Onsager's lower bound for Md⁵⁴⁺

Md⁵⁴⁺ (silver-like mendelevium) has 47 electrons and a fixed nucleus, with H = Σᵢ(−½∇ᵢ² − 101/rᵢ) + W (continuum, nonrelativistic, atomic units), where W sums 1/rᵢⱼ over 1081 pairs. Bound its lowest energy E by replacing W with a one-electron potential.

Bounds are rounded outwards (lower ones down, upper ones up). Gaps and percentages come from the printed numbers.

The Hartree–Fock determinant [Kr] 4d¹⁰ 4f ²F° gives E ≤ −29967. Its repulsion, 6030, is a spherical Hartree energy of 6421 less X = 391 for exchange and self-interaction. Dropping W leaves hydrogenic shells with 2, 8, 18 and 19 electrons, so E ≥ −101²(2/2 + 8/8 + 18/18 + 19/32) ≥ −36660.

Smear each electron into a unit cloud ∝ exp(−|x − xᵢ|²/s²). By Newton's theorem two clouds repel by at most 1/rᵢⱼ, and the 47 clouds minus any screening charge σ have positive Coulomb energy, a square that we drop. If σ is a sum of Gaussians with charges q and radii a,

W ≥ Σᵢu(rᵢ) − D,  u(r) = Σq erf(r/√(a² + s²))/r − 1/(√(2π)s),  D = ΣΣqq′/√(π(a² + a′²)).

The electrons are now independent, so E is at least the sum of the 47 lowest levels of −½∇² − 101/r + u, less D. One Gaussian, with q = 41.6, a = 0.12 and s = 0.035, makes u = 41.6 erf(r/√0.015625)/r − 1/(0.035√(2π)) and D = 41.6²/(0.12√(2π)) ≤ 5753.28. Sturm counts bound the levels from below, per electron: 1s² −4738.71, 2s² −940.83, 2p⁶ −932.80, 3s² −315.19, 3p⁶ −305.29, 3d¹⁰ −282.76, 4s² −159.45, 4p⁶ −154.47, 4d¹⁰ −143.90, 4f −127.09, so E ≥ −25057.41 − 5753.28 ≥ −30811.

Mean radii run from 0.015 to 0.30, so let each electron take, at each r, the allowed s that makes u largest. Each row refits the parameters (the first four rows start from the later ones), and its gap is measured from −29967.

Gaussians in σ | total charge | allowed widths | E ≥ | gap | gap/X | seconds
1 | 41.6 | 0.035 | −30811 | 844 | 2.16 | 0.5
3 | 46.9 | 0.031 | −30610 | 643 | 1.64 | 0.6
4 | 47.2 | 0.02, 0.055 | −30432 | 465 | 1.19 | 0.7
4 | 47.07 | 0.016, 0.035, 0.08 | −30383 | 416 | 1.06 | 0.7
1 | 40.1 | all | −30644 | 677 | 1.73 | 0.4
2 | 46 | all | −30367 | 400 | 1.02 | 0.4
3 | 46.8 | all | −30340 | 373 | 0.954 | 1
4 | 46.8 | all | −30338 | 371 | 0.949 | 2

Of the first row's gap, more Gaussians alone remove 24%, free widths alone 20%, and both 56%.

With the single width 0.031, (q, a) = (5, 0.039), (15.6, 0.087), (26.3, 0.23) gives D ≤ 6013.28 and, per electron, the lower bounds 1s² −4688.17, 2s² −921.56, 2p⁶ −906.40, 3s² −315.16, 3p⁶ −304.96, 3d¹⁰ −282.41, 4s² −150.82, 4p⁶ −145.78, 4d¹⁰ −135.54, 4f −122.03, so E ≥ −24595.79 − 6013.28 ≥ −30610.

The last row's (q, a) = (1.6, 0.014), (5.5, 0.039), (15.2, 0.095), (24.5, 0.24) gives D ≤ 6231.68 (the unrounded sum of self-energies near 72.9, 309, 970, 998 and cross terms near 240, 286, 184, 919, 625, 1628). At a few radii, with one term for each Gaussian and the smeared electron's self-energy last, adding the terms as rounded:

r | best s | u(r) | screened charge 101 − ru
0.01 | 0.010 | 94 + 151 + 179 + 115 − 40 = 499 | 96.0
0.02 | 0.013 | 69 + 140 + 176 + 115 − 31 = 469 | 91.6
0.05 | 0.022 | 31.8 + 97.4 + 161.6 + 113.1 − 18.1 = 385.8 | 81.7
0.1 | 0.035 | 16.0 + 54.6 + 127.3 + 107.8 − 11.4 = 294.3 | 71.6
0.2 | 0.064 | 8.0 + 27.5 + 75.0 + 91.3 − 6.2 = 195.6 | 61.9
0.5 | 0.18 | 3.20 + 11.00 + 30.38 + 48.10 − 2.22 = 90.46 | 55.8

Its lowest levels, beside those of the bare nucleus:

subshell | electrons | −101²/2n² | level ≥ | running sum
1s | 2 | −5101 | −4616.71 | −9233.42
2s | 2 | −1275 | −906.72 | −11046.86
2p | 6 | −1275 | −885.09 | −16357.40
3s | 2 | −567 | −310.46 | −16978.32
3p | 6 | −567 | −299.70 | −18776.52
3d | 10 | −567 | −279.36 | −21570.12
4s | 2 | −319 | −144.19 | −21858.50
4p | 6 | −319 | −139.04 | −22692.74
4d | 10 | −319 | −129.55 | −23988.24
4f | 1 | −319 | −117.37 | −24105.61

So E ≥ −24105.61 − 6231.68 ≥ −30338, and the gap of 371 is 1.2% of the upper bound's size and 6.2% of the repulsion. Deleting each Gaussian in turn, without refitting, costs 66, 343, 1085 and 1036.

Evaluating each step in the determinant splits the gap (uncertified):

source | first row | last row
smearing | 365.9 | 163.3
square: clouds about their spherical mean | 278.1 | 204.6
square: that mean minus σ | 182.0 | 0.4
the rest: orbital relaxation, mesh and rounding | 18.0 | 2.7

The hole energy, u minus the potential of σ, stands in for exchange. Per electron:

orbital | ⟨r⟩ | s there | exchange | hole energy | ratio
1s | 0.015 | 0.012 | −35.7 | −54.6 | 1.5
2s | 0.062 | 0.025 | −15.0 | −26.0 | 1.7
2p | 0.053 | 0.023 | −15.0 | −28.9 | 1.9
3s | 0.15 | 0.049 | −7.47 | −13.7 | 1.8
3p | 0.14 | 0.046 | −7.33 | −14.5 | 2.0
3d | 0.12 | 0.041 | −7.22 | −15.5 | 2.1
4s | 0.30 | 0.095 | −3.99 | −7.44 | 1.9
4p | 0.30 | 0.095 | −3.81 | −7.66 | 2.0
4d | 0.28 | 0.089 | −3.41 | −7.86 | 2.3
4f | 0.26 | 0.082 | −3.43 | −8.02 | 2.3

Summed over the determinant's electrons, hole energies overshoot exchange by 38, 105, 138 and 79 in shells n = 1, 2, 3 and 4. The gap is 3.3 times the 4f orbital's binding energy, 114, far too coarse for ionization energies.